Anisotropic two-photon Rabi model with a Kerr term: seventh level of a sector

A doublet (σz = ±1, σ₊ = σ₋† = |↑⟩⟨↓|) couples to an untruncated oscillator a. In units of a's quantum,
H = a†a + 0.1σz + 0.25a†²a² + 0.2(a²σ₊ + a†²σ₋) + 0.6(a†²σ₊ + a²σ₋).
Enclose the seventh-lowest eigenvalue E among the states that H connects to |0,↓⟩ (no quanta).

Bounds are rounded outwards (lower ones down, upper ones up). Gaps and percentage errors come from the printed numbers.

a²σ₊ annihilates |0,↓⟩, and a†²σ₊ and a†²σ₋ alternately generate |0,↓⟩, |2,↑⟩, |4,↓⟩, |6,↑⟩, |8,↓⟩, …. In this chain d(n) = ⟨n|H|n⟩ and β(n) = ⟨n−1|H|n⟩², counting sites from 0.
|4j,↓⟩: d(2j) = 4j − 0.1 + 0.25(4j)(4j−1) = 4j² + 3j − 0.1, β(2j) = 0.04(4j)(4j−1).
|4j+2,↑⟩: d(2j+1) = (4j+2) + 0.1 + 0.25(4j+2)(4j+1) = 4j² + 7j + 2.6, β(2j+1) = 0.36(4j+2)(4j+1).
Thus d = −0.1, 2.6, 6.9, 13.6, 21.9, 32.6, 44.9, 59.6, … and β = 0, 0.72, 0.48, 10.8, 2.24, 32.4, 5.28, 65.52, ….

For any weight q > 0, a link can lower the energy by at most qψ(n)² + (β/q)ψ(n−1)², by a completed square. So H ≥ diag R, with R(n) = d(n) − q(n) − β(n+1)/q(n+1) and q(0) = 0. For the tail, q(2j) = 4j and q(2j+1) = 4j+2 give
R(2j) = 4j² + 3j − 0.1 − 4j − 0.36(4j+1) = 4j² − 2.44j − 0.46,
R(2j+1) = 4j² + 7j + 2.6 − (4j+2) − 0.04(4j+3) = 4j² + 2.84j + 0.48.
Beyond site 9, R(n) ≥ R(10) = 87.34 ≥ x = 41.84, so there the pivots of H − x, eliminated inwards by p(n) = d(n) − x − β(n+1)/p(n+1), are at least q(n). From q(10) = 20, rounding down:
p(9): 52.76 − 15.2/20 → 52
p(8): 34.06 − 110.16/52 → 31.941
p(7): 17.76 − 9.6/31.941 → 17.459
p(6): 3.06 − 65.52/17.459 → −0.693
p(5): −9.24 + 5.28/0.693 → −1.621
p(4): −19.94 + 32.4/1.621 → 0.047
p(3): −28.24 − 2.24/0.047 → −75.9
p(2): −34.94 + 10.8/75.9 → −34.798
p(1): −39.24 + 0.48/34.798 → −39.227
p(0): −41.94 + 0.72/39.227 → −41.922
With six negative pivots, Sylvester's law of inertia allows at most six levels below x, so E ≥ 41.84.

Cutting the chain after site 9 can only raise each level (Ritz). At x = 41.842, rounding up:
p(9): 52.758 → 52.758
p(8): 34.058 − 110.16/52.758 → 31.97
p(7): 17.758 − 9.6/31.97 → 17.458
p(6): 3.058 − 65.52/17.458 → −0.695
p(5): −9.242 + 5.28/0.695 → −1.644
p(4): −19.942 + 32.4/1.644 → −0.233
p(3): −28.242 + 2.24/0.233 → −18.628
p(2): −34.942 + 10.8/18.628 → −34.362
p(1): −39.242 + 0.48/34.362 → −39.228
p(0): −41.942 + 0.72/39.228 → −41.923
Seven are negative, so E < 41.842.

Likewise, with more digits and enough sites to converge, for levels 1 to 8:
level | uncoupled | lower | upper
1 | −0.1 | −0.3504 | −0.3503
2 | 2.6 | 2.7061 | 2.7062
3 | 6.9 | 5.6740 | 5.6741
4 | 13.6 | 14.6010 | 14.6011
5 | 21.9 | 19.7544 | 19.7545
6 | 32.6 | 34.5106 | 34.5107
7 | 44.9 | 41.8409 | 41.8410
8 | 59.6 | 62.4209 | 62.4210
Levels 2 and 3 stay at least 2.96 apart.

Levels 6 to 8 have the mean spacing D ≈ 14.0. Each row is a separate certificate, whose pivots keep more digits than the worked ones.
last site kept | lower (pivots) | upper (chain cut there) | gap/D | time
6 | 41.00 | 45.37 | 0.31 | 6 ms
7 | 41.791 | 41.890 | 0.0071 | 5 ms
8 | 41.833 | 41.845 | 8.6e-4 | 4 ms
9 | 41.840957 | 41.841005 | 3.4e-6 | 5 ms
10 | 41.8409899 | 41.8409915 | 1.1e-7 | 5 ms
11 | 41.8409911485 | 41.8409911517 | 2.3e-10 | 5 ms

The uncertified eigenvector's largest weights are 76.0% on |12,↓⟩, 16.3% on |14,↑⟩ and 6.9% on |10,↑⟩, with ⟨a†a⟩ ≈ 12.2 and ⟨σz⟩ ≈ −0.535. Second-order perturbation theory about site 6 gives 44.9 + 5.28/12.3 − 65.52/14.7 ≈ 40.872, which is too low by 6.9% of D.